Bottom of the lowest band, from local energies, in a face-centred cubic lattice with space group Fm3̄c

A particle in the infinite continuum has H = −∇² + V, where

V = 4 C₁
C₁ = cos 5x cos 3y cos z − cos 5x cos y cos 3z + cyclic

Lengths are in units of a/2π and energies of (2πħ/a)²/2m, for a cube of side a. Reciprocal vectors G = (h, j, l) have integer entries that are all even or all odd, and |G|² = h² + j² + l². Bound the least energy E₀, which is measured from V's mean. “+ cyclic” adds the two images, under x → y → z → x, of all the terms before it in its sum.

Bounds and percentage ranges are rounded outwards (lower limits down, upper ones up). Percentages come from the printed numbers.

Term by term V ≥ −(4×6) = −24, and subdividing the cell proves V ≥ v = −11.9. To improve on E₀ ≥ −11.9, write H = (∇ + ∇S)†·(∇ + ∇S) + ε, with S real and periodic. Here ε = V + ∇²S − |∇S|² is the local energy of exp(−S). The first term is nonnegative and annihilates exp(−S), so min ε ≤ E₀ ≤ max ε (Barta).

Build S from C₁. Each symmetrized wave C below has −∇²C = tC, so its coefficient in ∇Cᵢ·∇Cⱼ is that in CᵢCⱼ times (tᵢ + tⱼ − t)/2.

wave | t | size at most
C₁ | 35 | 6
C₂ = cos 2x + cos 2y + cos 2z | 4 | 3
C₃ = cos(2x + 2y) + cos(2x − 2y) + cyclic | 8 | 6
C₄ = cos 2x cos 2y cos 2z | 12 | 1
C₅ = cos 4x cos 2y + cos 4x cos 2z + cyclic | 20 | 6
C₆ = cos 4x cos 2y cos 2z + cyclic | 24 | 3
C₇ = cos(4x + 4y) + cos(4x − 4y) + cyclic | 32 | 6
C₈ = cos 6x + cos 6y + cos 6z | 36 | 3
C₉ = cos 4x cos 4y cos 2z + cyclic | 36 | 3
C₁₀ = cos 6x cos 2y + cos 6x cos 2z + cyclic | 40 | 6
C₁₁ = cos 6x cos 2y cos 2z + cyclic | 44 | 3
C₁₂ = cos 6x cos 4y + cos 6x cos 4z + cyclic | 52 | 6
C₁₃ = cos 6x cos 4y cos 2z + cos 6x cos 2y cos 4z + cyclic | 56 | 6
C₁₄ = cos 8x cos 2y + cos 8x cos 2z + cyclic | 68 | 6
C₁₅ = cos 6x cos 4y cos 4z + cyclic | 68 | 3
C₁₆ = cos 8x cos 2y cos 2z + cyclic | 72 | 3
C₁₇ = cos(6x + 6y) + cos(6x − 6y) + cyclic | 72 | 6
C₁₈ = cos 8x cos 4y cos 2z + cos 8x cos 2y cos 4z + cyclic | 84 | 6
C₁₉ = cos 6x cos 6y cos 4z + cyclic | 88 | 3
C₂₀ = cos 8x cos 4y cos 4z + cyclic | 96 | 3
C₂₁ = cos 10x + cos 10y + cos 10z | 100 | 3
C₂₂ = cos 10x cos 2y + cos 10x cos 2z + cyclic | 104 | 6
C₂₃ = cos 8x cos 6y cos 2z + cos 8x cos 2y cos 6z + cyclic | 104 | 6
C₂₄ = cos 10x cos 2y cos 2z + cyclic | 108 | 3
C₂₅ = cos 6x cos 6y cos 6z | 108 | 1
C₂₆ = cos 8x cos 6y cos 4z + cos 8x cos 4y cos 6z + cyclic | 116 | 6
C₂₇ = cos 10x cos 4y cos 2z + cos 10x cos 2y cos 4z + cyclic | 120 | 6
C₂₈ = cos(8x + 8y) + cos(8x − 8y) + cyclic | 128 | 6
C₂₉ = cos 10x cos 4y cos 4z + cyclic | 132 | 3
C₃₀ = cos 8x cos 8y cos 2z + cyclic | 132 | 3
C₃₁ = cos 10x cos 6y + cos 10x cos 6z + cyclic | 136 | 6
C₃₂ = cos 10x cos 6y cos 2z + cos 10x cos 2y cos 6z + cyclic | 140 | 6

C₁² = 3/4 + (1/4) C₂ − (1/4) C₃ − (3/4) C₄ − (1/4) C₅ + (1/2) C₆ − (1/4) C₇ + (1/4) C₈ + (1/2) C₉ + (1/8) C₁₀ + (1/2) C₁₁ − (1/4) C₁₂ + (1/4) C₁₃ − (1/4) C₁₄ − (1/4) C₁₅ − (1/2) C₁₆ − (1/8) C₁₇ + (1/4) C₁₈ − (1/2) C₁₉ + (1/2) C₂₀ + (1/4) C₂₁ + (1/8) C₂₂ + (1/4) C₂₃ − (1/4) C₂₄ − (3/4) C₂₅ + (1/4) C₂₆ − (1/4) C₂₇ − (1/8) C₂₈ − (1/4) C₂₉ − (1/4) C₃₀ + (1/8) C₃₁ + (1/8) C₃₂, so |∇C₁|² = 105/4 + (33/4) C₂ − (31/4) C₃ − (87/4) C₄ − (25/4) C₅ + (23/2) C₆ − (19/4) C₇ + (17/4) C₈ + (17/2) C₉ + (15/8) C₁₀ + (13/2) C₁₁ − (9/4) C₁₂ + (7/4) C₁₃ − (1/4) C₁₄ − (1/4) C₁₅ + (1/2) C₁₆ + (1/8) C₁₇ − (7/4) C₁₈ + (9/2) C₁₉ − (13/2) C₂₀ − (15/4) C₂₁ − (17/8) C₂₂ − (17/4) C₂₃ + (19/4) C₂₄ + (57/4) C₂₅ − (23/4) C₂₆ + (25/4) C₂₇ + (29/8) C₂₈ + (31/4) C₂₉ + (31/4) C₃₀ − (33/8) C₃₁ − (35/8) C₃₂

For S = s₁C₁, ε has mean −26.25 s₁², and its terms include C₁ times 4 − 35 s₁.

The coefficient 4/35 would make ∇²S cancel V. Tuned for a term-by-term estimate, S = 0.11 C₁ gives
ε = −0.317625 + 0.15 C₁ − 0.099825 C₂ + 0.093775 C₃ + 0.263175 C₄ + 0.075625 C₅ − 0.13915 C₆ + 0.057475 C₇ − 0.051425 C₈ − 0.10285 C₉ − 0.0226875 C₁₀ − 0.07865 C₁₁ + 0.027225 C₁₂ − 0.021175 C₁₃ + 0.003025 C₁₄ + 0.003025 C₁₅ − 0.00605 C₁₆ − 0.0015125 C₁₇ + 0.021175 C₁₈ − 0.05445 C₁₉ + 0.07865 C₂₀ + 0.045375 C₂₁ + 0.0257125 C₂₂ + 0.051425 C₂₃ − 0.057475 C₂₄ − 0.172425 C₂₅ + 0.069575 C₂₆ − 0.075625 C₂₇ − 0.0438625 C₂₈ − 0.093775 C₂₉ − 0.093775 C₃₀ + 0.0499125 C₃₁ + 0.0529375 C₃₂.
The waves add up to at most 8.2054 in size, so E₀ ≥ −8.524.

Tuned for the true minimum, S = 0.1 C₁ gives
ε = −0.2625 + 0.5 C₁ − 0.0825 C₂ + 0.0775 C₃ + 0.2175 C₄ + 0.0625 C₅ − 0.115 C₆ + 0.0475 C₇ − 0.0425 C₈ − 0.085 C₉ − 0.01875 C₁₀ − 0.065 C₁₁ + 0.0225 C₁₂ − 0.0175 C₁₃ + 0.0025 C₁₄ + 0.0025 C₁₅ − 0.005 C₁₆ − 0.00125 C₁₇ + 0.0175 C₁₈ − 0.045 C₁₉ + 0.065 C₂₀ + 0.0375 C₂₁ + 0.02125 C₂₂ + 0.0425 C₂₃ − 0.0475 C₂₄ − 0.1425 C₂₅ + 0.0575 C₂₆ − 0.0625 C₂₇ − 0.03625 C₂₈ − 0.0775 C₂₉ − 0.0775 C₃₀ + 0.04125 C₃₁ + 0.04375 C₃₂.
Subdivision proves −1.969 ≤ ε ≤ 1.49 everywhere.

Since min ε is concave in S, it can be maximized numerically, and then proved by subdivision. The listed waves join S in order of their terms' sizes in the last ε above. The shortfall is measured from the upper end of −0.3578 ≤ E₀ ≤ −0.3577, which Ritz's method and a Schur complement give in 570 fully symmetric functions (the ground state is positive, so it has that symmetry).

waves in S | rounded coefficient of C₁ | E₀ ≥ | relative shortfall | time
C₁ | 0.10 | −1.940 | 442% | 2.0 s
+ C₃, C₅ | 0.10 | −1.579 | 341% | 0.6 s
+ C₆, C₂₆, C₂₇ | 0.11 | −1.233 | 245% | 1.2 s
+ C₂, C₇, C₉, C₂₃, C₃₂ | 0.11 | −0.990 | 177% | 1.4 s
+ C₄, C₈, C₁₀, C₁₁, C₁₂, C₁₃, C₁₄, C₁₅, C₁₆, C₁₇, C₁₈, C₁₉, C₂₀, C₂₁, C₂₂, C₂₄, C₂₅, C₂₈, C₂₉, C₃₀, C₃₁ | 0.11 | −0.454 | 27% | 2.7 s

Add one wave to C₁ and optimize again, for six of the 31 others. C₃ with a rounded coefficient of 0.037 gives E₀ ≥ −1.807 (removing 8.4% of the shortfall), C₅ with 0.0050 gives −1.772 (11%), C₆ with −0.020 gives −1.743 (12%), C₇ with 0.0077 gives −1.495 (28%), C₂₆ with 0.0023 gives −1.616 (20%) and C₂₇ with −0.0020 gives −1.577 (23%).

Second-order perturbation theory gives −4²×(3/4)/35 ≈ −0.3429, which is provably too high, by 4.1% to 4.2% of |E₀|.